Order of two Bloch levels at Γ in a rhombohedral lattice with space group R3̄c

A particle in the infinite continuum has H = −∇² + V, with

V = −C₁ − 0.3 C₂
C₁ = cos(x − 2z) + cos(y + 2z) + cos(x − y + 2z)
C₂ = cos(3x − 2y − z) − cos(3x − y + z) − cos(2x − 3y − z) + cos(2x + y + z) + cos(x − 3y + z) − cos(x + 2y − z)

The coordinates are the phases bᵢ·r of the conventional cell's reciprocal basis, so ∇² = ∂x² + ∂x∂y + ∂y² + 0.75∂z², with energies in units of ħ²b₁²/2m. Reciprocal vectors G = (h, j, l) have integer entries with j + l − h divisible by 3, and |G|² = h² + hj + j² + 0.75l².

At Bloch vector k = (0, 0, 0), sector A is odd under (x, y, z) → (−x + y, y, z + π) and (−x, −x + y, −z + π). Sector B is even under (y, x, −z + π), and odd under (−x + y, y, z + π). Bound their lowest levels, E_A and E_B, and Δ = E_B − E_A.

Bounds are rounded outwards (lower ones down, upper ones up). Percentages, and bounds on Δ for this V, come from the printed numbers.

Term by term V ≥ −(1×3 + 0.3×6) = −4.8, and subdividing the cell proves V ≥ v = −3.01.

Sector A has symmetrized waves of kinetic energy 1.75, 4.75, 6.75, …, of which eight are needed.

function | kinetic energy t | mean square
f₁ = cos(x + z) + cos(y − z) + cos(x − y − z) | 1.75 | 3/2
f₂ = cos(2x − z) + cos(2y + z) + cos(2x − 2y + z) | 4.75 | 3/2
f₃ = cos 3z | 6.75 | 1/2
f₄ = [cos(2x − y) + cos(x − 2y) + cos(x + y)] cos 3z | 9.75 | 3/4
f₅ = cos(3x − 2y + 2z) − cos(3x − y − 2z) − cos(2x − 3y + 2z) + cos(2x + y − 2z) + cos(x − 3y − 2z) − cos(x + 2y + 2z) | 10 | 3
f₆ = cos(4x − 3y − 2z) − cos(4x − y + 2z) − cos(3x − 4y − 2z) + cos(3x + y + 2z) + cos(x − 4y + 2z) − cos(x + 3y − 2z) | 16 | 3
f₇ = cos(3x − 2y − 4z) − cos(3x − y + 4z) − cos(2x − 3y − 4z) + cos(2x + y + 4z) + cos(x − 3y + 4z) − cos(x + 2y − 4z) | 19 | 3
f₈ = cos(x − 5z) + cos(y + 5z) + cos(x − y + 5z) | 19.75 | 3/2

C₁f₁ = f₁ + (1/2) f₂ + (3/2) f₃ + f₄
C₂f₁ = −(1/2) f₅ + (1/2) f₆
Vf₁ = −f₁ − 0.5 f₂ − 1.5 f₃ − f₄ + 0.15 f₅ − 0.15 f₆
C₁f₃ = (1/2) f₁ + (1/2) f₈
C₂f₃ = (1/2) f₅ + (1/2) f₇
Vf₃ = −0.5 f₁ − 0.15 f₅ − 0.15 f₇ − 0.5 f₈

So f₁ has energy θ = 1.75 − 1 = 0.75, and squared couplings (after normalization) w₂ = 0.5² = 0.25, w₃ = 1.5²/3 = 0.75, w₄ = 1²/2 = 0.5, w₅ = 0.15²×2 = 0.045 and w₆ = 0.15²×2 = 0.045. Orthogonal to f₁ and f₃, H ≥ t + v ≥ 4.75 − 3.01 = 1.74. So E = 0.363 is a lower bound if the Schur complement of H − E on f₁ and f₃ is nonnegative. Each other function lowers that by at most the product of its couplings over t + v − E, which leaves 3/2 × [[a, b], [b, c]], with
a = 0.387 − 0.25/1.377 − 0.5/6.377 − 0.045/6.627 − 0.045/12.627 ≥ 0.1166
c = 2.129 − 0.045/6.627 − 0.045/15.627 − 0.25/16.377 ≥ 2.104
|b| = |−0.5 + 0.045/6.627| ≤ 0.4933
As a > 0 and ac ≥ b², E_A ≥ 0.363. From above, f₁ + u f₃ has energy (0.75 − u + 2.25 u²)/(1 + (1/3) u²), and u = 0.24 gives E_A ≤ 0.628.

Sector B starts at t = 1.75, 3, 4.75, …, of which ten are needed.

function | t | mean square
g₁ = sin(x + z) − sin(y − z) − sin(x − y − z) | 1.75 | 3/2
g₂ = sin(2x − y) − sin(x − 2y) − sin(x + y) | 3 | 3/2
g₃ = sin(2x − z) − sin(2y + z) − sin(2x − 2y + z) | 4.75 | 3/2
g₄ = sin 3z | 6.75 | 1/2
g₅ = [cos(2x − y) + cos(x − 2y) + cos(x + y)] sin 3z | 9.75 | 3/4
g₆ = sin(3x − 2y + 2z) + sin(3x − y − 2z) − sin(2x − 3y + 2z) − sin(2x + y − 2z) − sin(x − 3y − 2z) − sin(x + 2y + 2z) | 10 | 3
g₇ = sin(4x − 2y) − sin(2x − 4y) − sin(2x + 2y) | 12 | 3/2
g₈ = sin(4x − 3y − 2z) + sin(4x − y + 2z) − sin(3x − 4y − 2z) − sin(3x + y + 2z) − sin(x − 4y + 2z) − sin(x + 3y − 2z) | 16 | 3
g₉ = sin(3x − 2y − 4z) + sin(3x − y + 4z) − sin(2x − 3y − 4z) − sin(2x + y + 4z) − sin(x − 3y + 4z) − sin(x + 2y − 4z) | 19 | 3
g₁₀ = sin(x − 5z) − sin(y + 5z) − sin(x − y + 5z) | 19.75 | 3/2

C₁g₁ = −g₁ + (1/2) g₃ + (3/2) g₄ + g₅
C₂g₁ = g₂ − (1/2) g₆ + g₇ − (1/2) g₈
Vg₁ = g₁ − 0.3 g₂ − 0.5 g₃ − 1.5 g₄ − g₅ + 0.15 g₆ − 0.3 g₇ + 0.15 g₈
C₁g₄ = (1/2) g₁ − (1/2) g₁₀
C₂g₄ = (1/2) g₆ − (1/2) g₉
Vg₄ = −0.5 g₁ − 0.15 g₆ + 0.15 g₉ + 0.5 g₁₀

Here θ = 1.75 + 1 = 2.75, and w₂ = 0.3² = 0.09, w₃ = 0.5² = 0.25, w₄ = 1.5²/3 = 0.75, w₅ = 1²/2 = 0.5, w₆ = 0.15²×2 = 0.045, w₇ = 0.3² = 0.09 and w₈ = 0.15²×2 = 0.045. Keeping g₁ and g₄, with E = −0.05 below 3 − 3.01:
a = 2.8 − 0.09/0.04 − 0.25/1.79 − 0.5/6.79 − 0.045/7.04 − 0.09/9.04 − 0.045/13.04 ≥ 0.316
c = 34/15 − 0.045/7.04 − 0.045/16.04 − 0.25/16.79 ≥ 2.242
|b| = |−0.5 + 0.045/7.04| ≤ 0.494
As a > 0 and ac ≥ b², E_B ≥ −0.05. From above, g₁ + u g₄ has energy (2.75 − u + 2.25 u²)/(1 + (1/3) u²), and u = 0.36 gives E_B ≤ 2.58.

So far −0.678 ≤ Δ ≤ 2.217, which leaves the order open. Now let P project on a sector's n functions of least kinetic energy, listed above or not. Ritz's upper bound ignores the rest. Schur's lower bound keeps the couplings to them, but lowers V to −3.01 among them. Aronszajn's lowers W = V + 3.01 ≥ 0 to WP(PWP)⁻¹PW, and also bounds the second level, which Temple's inequality needs.

sector | n | Ritz (upper) | Schur | Aronszajn | Temple | (upper − best lower)/splitting | time
A | 1 | 0.75 | 0.27 | 0.35 | −0.60 | 23% | 5 ms
A | 3 | 0.569 | 0.460 | 0.470 | 0.373 | 5.7% | 4 ms
A | 7 | 0.4971 | 0.4920 | 0.4921 | 0.4787 | 0.29% | 4 ms
A | 16 | 0.49316 | 0.49280 | 0.49281 | 0.49135 | 0.020% | 5 ms
A | 37 | 0.4928485 | 0.4928469 | 0.4928469 | 0.4928343 | 9.2×10⁻⁵% | 7 ms
B | 1 | 2.75 | −0.05 | −0.03 | no bound | 159% | 4 ms
B | 3 | 2.41 | 2.00 | 2.05 | 0.65 | 21% | 4 ms
B | 7 | 2.255 | 2.232 | 2.233 | 1.989 | 1.3% | 5 ms
B | 17 | 2.23959 | 2.23889 | 2.23890 | 2.22466 | 0.040% | 5 ms
B | 38 | 2.2390095 | 2.2390064 | 2.2390064 | 2.2388727 | 0.00018% | 7 ms

Hence 1.7461579 ≤ Δ ≤ 1.7461626, and A is lower. Among all the levels at this k (uncertified), E_A is band 2 and E_B is band 7.

First-order perturbation theory gives Δ = 2. Second order gives 0.75 − 0.25/3 − 0.75/5 − 0.5/8 − 0.045/8.25 − 0.045/14.25 ≈ 0.446 for A, which is provably too low, by about 2.7% of |Δ|. For B it gives 2.75 − 0.09/1.25 − 0.25/3 − 0.75/5 − 0.5/8 − 0.045/8.25 − 0.09/10.25 − 0.045/14.25 ≈ 2.365, which is provably too high, by about 7.2% of |Δ|.

With λV in place of V, the two unrounded second-order sums predict Δ ≈ 2 λ − 0.08078 λ².

λ | predicted | certified Δ
−1 | −2.08 | [−1.96, −1.95]
0.25 | 0.495 | [0.492, 0.493]
0.5 | 0.980 | [0.956, 0.957]
1 | 1.92 | [1.74, 1.75]
2 | 3.68 | [2.93, 2.94]
4 | 6.71 | [5.02, 5.03]